Sturmian bounds for H₁₀⁹⁺ as a bicapped square antiprism

Nuclei 1–4 (charge 1) are at height z = 0.9, 1.05 from the z axis, at azimuths 0°, 90°, 180° and 270°; nuclei 5–8 (charge 1) are at height z = −0.9, 1.05 from the z axis, at azimuths 45°, 135°, 225° and 315°; nucleus 9 (charge 1) is at (0,0,2.1); nucleus 10 (charge 1) is at (0,0,−2.1). They are held fixed. An electron in ℝ³, at distances r₁, …, r₁₀ from them, has H = −½Δ − 1/r₁ − … − 1/r₁₀ in atomic units. We enclose its ground energy E.

Bounds are rounded outwards (lower ones down, upper ones up), and the ratios Mv/v up for E's lower bound and down for its upper one. Gaps and percentages of −E come from the printed bounds.

The point group D₄d makes the sites within {1–8} and {9,10} equivalent. The table gives the distances Rᵢⱼ, the potential of the other charges Zⱼ, and ⟨H⟩ (rounded up) in each nucleus's own 1s orbital. Distances, overlaps and matrices are shown rounded, but used unrounded.
site | to 1–8 | to 9,10 | Σ Zⱼ/Rᵢⱼ | 1s energy
1 | 1.48 (×2), 1.97 (×2), 2.1, 2.65 (×2) | 1.59, 3.18 | 4.54 | −4.69
9 | 1.59 (×4), 3.18 (×4) | 4.2 | 4.01 | −4.22
Site 1 gives E ≤ −4.69, and merging all 10 units of charge gives E ≥ −50.

In the inner product of −½Δ + k²/2, k/rᵢ = Σₙ Pᵢₙ/n, where Pᵢₙ projects on the n² Sturmians of shell n about site i (hydrogen orbitals, all with exponent k). So H ≥ −k²/2 exactly when K = Σ ZᵢPᵢₙ/n is at most k (Birman–Schwinger). Past shell N, replacing 1/n by 1/(N+1) raises K and gives a lower bound on E, while replacing it by 0 gives an upper bound. As Σₙ Pᵢₙ = 1, either leaves a finite matrix.

For N = 1, K ≤ 5 + ½Σ ZᵢPᵢ₁, and that sum's nonzero eigenvalues are those of Mᵢⱼ = S(Rᵢⱼ)Zⱼ, with the overlap S(R) = (1+kR)e^(−kR). For a positive v, the top one lies between the least and greatest (Mv)ᵢ/vᵢ (Collatz–Wielandt). At k = 5.6, S(1.48) = 0.0023, S(1.59) = 0.0013 and the rest are under 0.0005. With v = 1 the greatest ratio is 1.007. So K ≤ 5 + 1.007/2 ≤ 5.6, and E ≥ −15.68.
For the upper bound, K ≥ Σ ZᵢPᵢ₁. At k = 1.93, S(1.48) = 0.220, S(1.59) = 0.188, S(1.97) = 0.107, S(2.1) = 0.088, S(2.65) = 0.037, S(3.18) = 0.015 and S(4.2) = 0.0027. Here are M, with its columns summed over equivalent sites, and a v:
M | 1–8 | 9,10 | v | Mv/v
1 | 1.816 | 0.203 | 3 | 1.951
9 | 0.813 | 1.003 | 2 | 2.222
So K reaches 1.951 ≥ 1.93, and E ≤ −1.86245.

More shells, with k tuned, give these bounds in interval arithmetic. Only functions invariant under D₄d are needed, as the ground state is positive.
N | functions | tail 10/(N+1) | lower | upper | gap/(−E) | time
1 | 2 | 5 | −15.2 | −1.9 | 229% | 20 ms
2 | 7 | 10/3 | −8.21 | −3.18 | 87% | 20 ms
3 | 16 | 5/2 | −6.34 | −4.35 | 34% | 20 ms
4 | 30 | 2 | −5.94 | −5.19 | 13% | 20 ms
6 | 80 | 10/7 | −5.822 | −5.728 | 1.6% | 30 ms
8 | 166 | 10/9 | −5.810 | −5.790 | 0.34% | 60 ms
12 | 488 | 10/13 | −5.8051 | −5.7997 | 0.093% | 0.3 s
16 | 1076 | 10/17 | −5.8041 | −5.8017 | 0.041% | 2.8 s
19 | 1740 | 1/2 | −5.8037 | −5.8023 | 0.024% | 7.2 s
From N = 12 to 19 the gap falls like N^−2.9. The upper bound passes site 1's −4.69 by N = 4. An uncertified Ritz calculation in 466 Gaussians gives −5.8032.

A cut only misprices the weight beyond it. Here, uncertified, are the N = 19 trial state's weights ⟨Pᵢₙ⟩ in percent, the Gaussians' ⟨1/rᵢ⟩ = −∂E/∂Zᵢ, and the same derivative of the N = 2 lower bound.
site | n=1 | 2 | 3 | 4 | 5 | 6 | n>6 | ⟨1/rᵢ⟩ | at N=2
1 | 6.9 | 18.4 | 29.5 | 26.4 | 13.1 | 3.9 | 1.8 | 0.697 | 1.52
9 | 1.9 | 7.7 | 19.1 | 25.6 | 20.0 | 13.0 | 12.7 | 0.510 | 1.46
So ⟨−½Δ⟩ ≈ −5.803 + 8×0.697 + 2×0.510 ≈ 0.79. Cutting only some sites from 12 shells to 2 drops the lower bound from −5.806 to −7.219 for {1–8} (24% of −E) and −6.208 for {9,10} (6.9%).

Changing the charge of {1–8}, at N = 12:
charge | E
0.25 | [−1.8556, −1.8524]
0.5 | [−3.0975, −3.0950]
0.75 | [−4.4272, −4.4240]
1 | [−5.8051, −5.7997]
1.25 | [−7.2143, −7.2049]
1.5 | [−8.647, −8.631]
E is concave in it, with slope −8⟨1/r₁⟩. So the chords from 1 to 0.75 and 1.25 prove 0.68 ≤ ⟨1/r₁⟩ ≤ 0.708.